Exactly solvable pieces for the spin-2 Heisenberg model on a partly triangle-decorated trellis lattice, J = (1, 1, 1, 1)

Spins 2 sit on the infinite trellis lattice with an extra site joined to both ends of each bond of one kind. Its 2D cell has four sites (A1, A2, B1, B2), and A1(1,0) is A1 shifted by (1,0) cells. Each cell's nine bonds form four symmetry classes:
class 1, J₁ = 1: A1–A1(1,0), A2–A2(1,0) (original bonds, making chains)
class 2, J₂ = 1: A1–B2, A1–B2(1,0), A2–B1, A2–B1(1,0) (making chains)
class 3, J₃ = 1: A1–A2, A1–A2(1,0) (original bonds, making chains)
class 4, J₄ = 1: A1–A2(0,1) (original bonds, making dimers)
H = Σ J Sᵢ·Sⱼ counts each bond once, with ħ = 1. Bound the ground-state energy per site, e.

Decimal bounds are rounded outwards (lower ones down, upper ones up). Gaps and percentages come from the printed numbers.

Let cₖ be the mean of ⟨S·S⟩ over class k. The classes have 1/2, 1, 1/2 and 1/4 bonds per site, so e = (1/2)c₁ + c₂ + (1/2)c₃ + (1/4)c₄. An operator inequality on a small piece, averaged over its symmetry copies, constrains c₁, c₂, c₃ and c₄ in any state. Minimizing e under such constraints gives a lower bound. A piece's sites are numbered as listed, and a sum of spins shares its letter with its quantum number.

Single bonds allow −6 ≤ c₁, c₂, c₃, c₄ ≤ 4, so e ≥ −27/2, with the optimum c = (−6, −6, −6, −6).

Stars.
(a) On the four-arm star {A1, B2, A1(1,0), A1(−1,0), B2(1,0)}, K = S₂+S₃+S₄+S₅ and T = S₁+K give S₁·K = (1/2)T(T+1) − (1/2)K(K+1) − 3, with minimum −18 at (K, T) = (8, 6) (next −16 at (7, 5), then −14 at (6, 4)). Its bonds 1–3, 1–4 (class 1) and 1–2, 1–5 (class 2) give 2c₁ + 2c₂ ≥ −18, which the last optimum's −24 violates.
(b) On the five-arm star {A1, A2, B2, A2(1,0), A2(0,1), B2(1,0)}, K = S₂+…+S₆ and T = S₁+K give S₁·K = (1/2)T(T+1) − (1/2)K(K+1) − 3, with minimum −22 at (K, T) = (10, 8) (next −20 at (9, 7), then −18 at (8, 6)). Its bonds 1–3, 1–6 (class 2), 1–2, 1–4 (class 3) and 1–5 (class 4) give 2c₂ + 2c₃ + c₄ ≥ −22, which the last optimum's −30 violates.
By (a) and (b), e = (1/4)(2c₁ + 2c₂) + (1/4)(2c₂ + 2c₃ + c₄) ≥ −9/2 − 11/2 = −10, now at c = (−4, −5, −4, −4).

Simplices.
(c) On the triangle {A1, B2, A1(−1,0)}, T = S₁+S₂+S₃ gives S₁·S₂ + S₁·S₃ + S₂·S₃ = (1/2)T(T+1) − 9, with minimum −9 at T = 0 (next −8 at 1, then −6 at 2). Its bonds 1–3 (class 1) and 1–2, 2–3 (class 2) give c₁ + 2c₂ ≥ −9, which the last optimum's −14 violates.
The new optimum also rests on a piece of an earlier kind.
(d) On the three-arm star {A1, A2, A2(1,0), A2(0,1)}, K = S₂+S₃+S₄ and T = S₁+K give S₁·K = (1/2)T(T+1) − (1/2)K(K+1) − 3, with minimum −14 at (K, T) = (6, 4) (next −12 at (5, 3), then −10 at (4, 2)). Its bonds 1–2, 1–3 (class 3) and 1–4 (class 4) give 2c₃ + c₄ ≥ −14, which the last optimum's −12 satisfies.
By (d) and (c), e = (1/4)(2c₃ + c₄) + (1/2)(c₁ + 2c₂) ≥ −7/2 − 9/2 = −8, now at c = (−1, −4, −4, −6).

Complete multipartite pieces gain nothing, as c = (−1, −4, −4, −6) still satisfies all 3 inequalities kept for these pieces, which aren't listed here.

Pieces with weighted inner bonds.
(e) On the triangle {B1, A2, A2(−1,0)}, K = S₂+S₃ and T = S₁+K give 2S₁·K + S₂·S₃ = T(T+1) − (1/2)K(K+1) − 12, with minimum −16 at (K, T) = (3, 1) and (4, 2) (next −15 at (2, 0), then −13 at (2, 1)). Its bonds 2–3 (class 1) and 1–2, 1–3 (class 2), counted with their weights, give c₁ + 4c₂ ≥ −16, which the last optimum's −17 violates.
(f) On the 6-site piece {A1, B2, A2(0,1), B2(1,0), A2, A2(1,0)}, K = S₅+S₆, L = S₂+S₃+S₄+K and T = S₁+L give 2S₁·L + S₅·S₆ = T(T+1) − L(L+1) + (1/2)K(K+1) − 12, with minimum −40 at (K, L, T) = (3, 9, 7) and (4, 10, 8) (next −39 at (2, 8, 6)). Its bonds 5–6 (class 1), 1–2, 1–4 (class 2), 1–5, 1–6 (class 3) and 1–3 (class 4), counted with their weights, give c₁ + 4c₂ + 4c₃ + 2c₄ ≥ −40, which the last optimum's −45 violates.
(g) On the 8-site piece {A1, A2(0,1), A2, A2(1,0), B2, A1(−1,0), A1(1,0), B2(1,0)}, K = S₃+S₄, L = S₅+S₆, M = S₇+S₈, N = S₂+K+L+M and T = S₁+N give 2S₁·N + 2S₇·S₈ + 2S₅·S₆ + S₃·S₄ = T(T+1) − N(N+1) + M(M+1) + L(L+1) + (1/2)K(K+1) − 36, with minimum −52 at (K, L, M, N, T) = (3, 1, 1, 7, 5), (3, 1, 2, 8, 6), (3, 2, 2, 9, 7), (4, 1, 1, 8, 6) and others (next −51). Its bonds 1–6, 1–7, 3–4 (class 1), 1–5, 1–8, 5–6, 7–8 (class 2), 1–3, 1–4 (class 3) and 1–2 (class 4), counted with their weights, give 5c₁ + 8c₂ + 4c₃ + 2c₄ ≥ −52, which the last optimum's −65 violates.
By (e), (f) and (g), e = (1/24)(c₁ + 4c₂) + (1/24)(c₁ + 4c₂ + 4c₃ + 2c₄) + (1/12)(5c₁ + 8c₂ + 4c₃ + 2c₄) ≥ −2/3 − 5/3 − 13/3 = −20/3, now at c = (4/3, −13/3, −58/15, −64/15).

Trial states give upper bounds.
Point the spins in a plane, with A1 at 0°, A2 at 135°, B1 at 270°, B2 at 135°, and turn them by 90° and 45° per cell along the two axes. Then c₁ = 4cos 90°, c₂ = 4cos 135°, c₃ = 4cos 135° and c₄ = 4cos 180°, so e ≤ −5.2426.
Put A2 and B2 down and A1 and B1 up in every cell. Then 0 of 2, 4 of 4, 2 of 2 and 1 of 1 bonds are antiparallel, so c = (4, −4, −4, −4) and e ≤ −5.
On each antiparallel bond, with i up and j down, now apply exp(−2iθ SˣᵢSʸⱼ), and write s = sin θ, u = cos θ. These gates commute, and a partner of spin S shortens a site's mean spin by u^(2S). Summing 2S over a site's partners gives m = 20 (A1, A2) and 8 (B1, B2). With g = uᵐ⁻¹, a gated bond's ⟨S·S⟩ is multiplied by gᵢgⱼ + s(gᵢ + gⱼ), and any other's by u^(2S) for each partner that its ends don't share:
  c₁ = 4u²⁴
  c₂ = −4u²⁶ − 4su⁷ − 4su¹⁹
  c₃ = −4u³⁸ − 8su¹⁹
  c₄ = −4u³⁸ − 8su¹⁹
At s = 0.08, c ≈ (3.7034, −4.2936, −4.1428, −4.1428) and e ≤ −5.5490.

Each row keeps the pieces above it, except in the last column. Gaps run from the exact fractions above to the −5.5490 of the gated state, relative to its magnitude.
pieces added | inequalities kept for these pieces (the strongest for each left side) | e ≥ | gap | e ≥ from these and single bonds
single bonds | 8 | −13.5000 | 143% | −13.5000
stars | 36 | −10.0000 | 80% | −10.0000
simplices | 2 | −8.0000 | 44% | −9.0000
complete multipartite pieces | 3 | −8.0000 | 44% | −12.0000
pieces with weighted inner bonds | 399 | −6.6667 | 20% | −6.6667
The last column also rests on:
  2c₂ + 2c₃ ≥ −20, from equal weights on the square {A1, A1(1,0), A2(1,0), B2(1,0)} (opposite corners first)
  2c₁ + 2c₄ ≥ −20, from equal weights on the square {A1, A2(1,1), A1(1,0), A2(0,1)} (opposite corners first)
  for simplices, e = (1/2)c₃ + (1/4)c₄ + (1/2)(c₁ + 2c₂) ≥ −3 − 3/2 − 9/2 = −9
  for complete multipartite pieces, e = (1/4)c₁ + (1/2)c₂ + (1/4)(2c₂ + 2c₃) + (1/8)(2c₁ + 2c₄) ≥ −3/2 − 3 − 5 − 5/2 = −12
Of the inequalities kept in all rows together, 431 aren't printed above, as no bound in the table needs them.

So −6.6667 ≤ e ≤ −5.5490. The gated state leaves slack 2.5290 in (e), 1.6722 in (f) and 11.3114 in (g). Multiplied by 1/24, 1/24 and 1/12, that is 9%, 6% and 84% of the gap of 1.1177 (99% in all, owing to rounding). With e ≤ −5.5490, single bonds and the lettered inequalities force −5.000 ≤ c₂ ≤ 0.951; c₃ ≤ 0.902.

Varying J₃ alone also uses:
  5c₁ + 8c₂ + 8c₃ ≥ −60, from weights 5 (3–4) and 4 (1–3, 1–4, 2–3, 2–4) on the braced square {A2(1,0), B2(1,0), A1, A1(1,0)}
  3c₁ + 5c₂ + 5c₃ + 3c₄ ≥ −50, from weights 3 (1–2, 1–3, 1–4, 1–5) and 2 (3–4, 3–5) on the 5-site piece {A1, A2(0,1), A1(−1,0), A2, B2}
  3c₁ + 8c₂ + 5c₃ ≥ −50, from weights 3 (1–2, 1–3, 1–4, 1–5) and 2 (3–4, 3–5) on the 5-site piece {A1, B2(1,0), A1(−1,0), A2, B2}
  2c₁ + 4c₂ + c₄ ≥ −20, from weights 1 (1–2, 1–3, 1–4, 1–5, 1–6, 3–4, 5–6) on the 6-site piece {A1, A2(0,1), B2, A1(−1,0), A1(1,0), B2(1,0)}
The bound is then a broken line:
J₃ | optimal c | e ≥
0 to 10/11 | (6/5, −43/10, −33/10, −26/5) | −5 − (33/20)J₃
10/11 to 1 | (4/3, −13/3, −11/3, −14/3) | −29/6 − (11/6)J₃
1 to 5/4 | (4/3, −13/3, −58/15, −64/15) | −71/15 − (29/15)J₃
5/4 to 29/20 | (6/5, −21/5, −4, −21/5) | −93/20 − 2J₃
29/20 to 53/32 | (12/11, −136/33, −134/33, −136/33) | −152/33 − (67/33)J₃
53/32 to 2 | (20/17, −70/17, −70/17, −70/17) | −155/34 − (35/17)J₃